A donor in a prolate valley and a parabolic well

The masses along x, y and z are 1, 1 and 20. In effective atomic units H = ½p_x² + ½p_y² + 0.025p_z² + 0.025z² − 1/r. Enclose E, the second level with L_z = m = 1 and even parity under z → −z, in the 3D continuum.

Bounds are rounded outwards (lower ones down, upper ones up). Gaps and percentages come from the printed numbers.

Without the attraction the spectrum starts at E₀ = 0.025, the zero-point energy of the well.

Lowering every inverse mass to 0.05 and dropping the harmonic term leaves a Coulomb level with n = 3, so E ≥ −1/(2·0.05·3²) ≥ −1.11112.

To prove E ≥ ε, show that H − ε has at most one negative eigenvalue. For a share t of the kinetic energy, write H − ε = [t(p² + λ²)/2 − 1/r] + W. The bracket is diagonal in the Sturmians, which are Coulomb functions with the common exponent λ and ⟨1/r⟩ = 1. Its entries are tλn − 1, with n = radial nodes + ℓ + 1, so only the first few are negative. W is a sum of squares ‖Xψ‖². Projecting each Xψ on a few Sturmians can only lower it, and leaves a finite matrix (Bazley–Fox).

Take t = 0.05, λ = 3.4 and ε = −0.28901, so that W = 0.475(p_x² + p_y²) + 0.025z² + 0.00001. Drop the last term, which is positive. Let c₁ to c₈ be ψ's coefficients on (nℓ) = 2p, 3p, 4p, 4f, 5p, 5f, 6p, 6f. The bracket is nonnegative on all others, and on these it gives
  −0.66c₁² − 0.49c₂² − 0.32c₃² − 0.32c₄² − 0.15c₅² − 0.15c₆² + 0.02c₇² + 0.02c₈².
Projected on n ≤ 4, the term in p_x² + p_y² adds
  2.512(c₁ + (3/7)c₂ − (2√10/35)c₃ + 0.3794c₄ − (3√5/70)c₅ + (6√30/245)c₆)²
  + 2.769(c₂ + (√10/10)c₃ − (√15/210)c₄ − (√5/10)c₅ + (2√30/35)c₆)²
  + 1.938(c₃ − (√6/42)c₄ + (√2/2)c₅ − (2√3/21)c₆)²
  + 0.9229(c₄ + (√2/4)c₆)²
  + 0.8075(c₅)²
  + 0.8075(c₆)².
The term in z² adds
  0.001908(c₁ − (3/2)c₂ + (3√10/10)c₃ + (8√15/15)c₄ − (√5/10)c₅ − (2√30/15)c₆)²
  + 0.003339(c₂ − (3√10/5)c₃ − 1.180c₄ + (3√5/5)c₅ + 2.295c₆ − (2√35/35)c₇ − (8√15/35)c₈)².
The sum has the diagonal 1.85, 2.75, 1.99, 0.985, 1.79, 1.16, 0.0204, 0.0226. Eliminating c₈ down to c₁ gives the pivots 0.023, 0.020, 1.16, 1.62, 0.812, 1.07, 0.842, −0.017. With only one negative pivot, E ≥ −0.28901.

Now every square is projected on n ≤ N + 1 and ℓ ≤ max ℓ + 1. The upper bound is Rayleigh–Ritz's on n ≤ N, with its own λ, and both are checked in interval arithmetic.
N | max ℓ | functions | λ | t | lower | upper | gap/binding | seconds, given λ
3 | 2 | 2 | 3.5 | 0.048 | −0.30 | 0.19 | 6.2 | 0.05
4 | 3 | 4 | 2.9 | 0.05 | −0.22 | 0.10 | 4.1 | 0.06
6 | 5 | 9 | 2.5 | 0.045 | −0.139 | 0.015 | 2.0 | 0.06
8 | 7 | 16 | 2 | 0.046 | −0.094 | −0.014 | 1.0 | 0.07
11 | 10 | 30 | 2 | 0.039 | −0.074 | −0.035 | 0.50 | 0.06
15 | 14 | 56 | 2 | 0.034 | −0.0621 | −0.0461 | 0.20 | 0.07
21 | 18 | 108 | 2 | 0.032 | −0.0559 | −0.0508 | 0.065 | 0.09
29 | 22 | 198 | 2.5 | 0.021 | −0.05419 | −0.0523 | 0.024 | 0.2
41 | 28 | 378 | 3 | 0.015 | −0.05367 | −0.05320 | 0.0060 | 0.4
56 | 36 | 684 | 3 | 0.015 | −0.053566 | −0.053479 | 0.0011 | 1
λ and t are only roughly tuned in each row, so a row can do worse than an earlier bound. The binding energy obeys 0.078479 ≤ E₀ − E ≤ 0.078566, and relative gaps use its lower end. The earlier lower bounds fall short of the best upper one by 1350% (heaviest mass) and 300% (the worked projection).

At N = 29 and ε = −0.05419, W = 0.4895(p_x² + p_y²) + 0.0145|p_z − iz|² + 0.0105z² + 0.003065. Without the term in p_x² + p_y², the bound is −2.4; without |p_z − iz|², the bound is −0.100; without z², the bound is −0.067.

Keeping only the lowest angular momenta, at N = 29 and the same λ, with t searched afresh:
max ℓ | its weight in ψ at N = 56 (uncertified) | lower | upper
1 | 0.3479 | none found | 0.1520
3 | 0.2466 | none found | 0.0417
5 | 0.1618 | −0.121 | −0.002
7 | 0.0990 | −0.099 | −0.024
9 | 0.0590 | −0.081 | −0.036

The best Ritz function's moments (uncertified) are ⟨1/r⟩ ≈ 0.185, ⟨x² + y²⟩ ≈ 82.7, ⟨z²⟩ ≈ 0.781, ⟨p_x² + p_y²⟩ ≈ 0.177 and ⟨p_z²⟩ ≈ 0.950.

Other levels, bounded the same way:
sector | level | lower | upper | level − E ≥ | ≤
m = 0, even in z | 1 | −1.050166 | −1.050125 | −0.996687 | −0.996559
m = 2, even in z | 1 | −0.05341 | −0.05315 | 0.00006 | 0.00042
m = 1, even in z | 1 | −0.174636 | −0.174634 | −0.121157 | −0.121068

Varying the coefficient of z²:
coefficient of z² | E₀ | binding at least | at most
0.004 | 0.01 | 0.104377 | 0.104386
0.016 | 0.02 | 0.083855 | 0.083925
0.025 | 0.025 | 0.078479 | 0.078566
0.064 | 0.04 | 0.0740 | 0.0775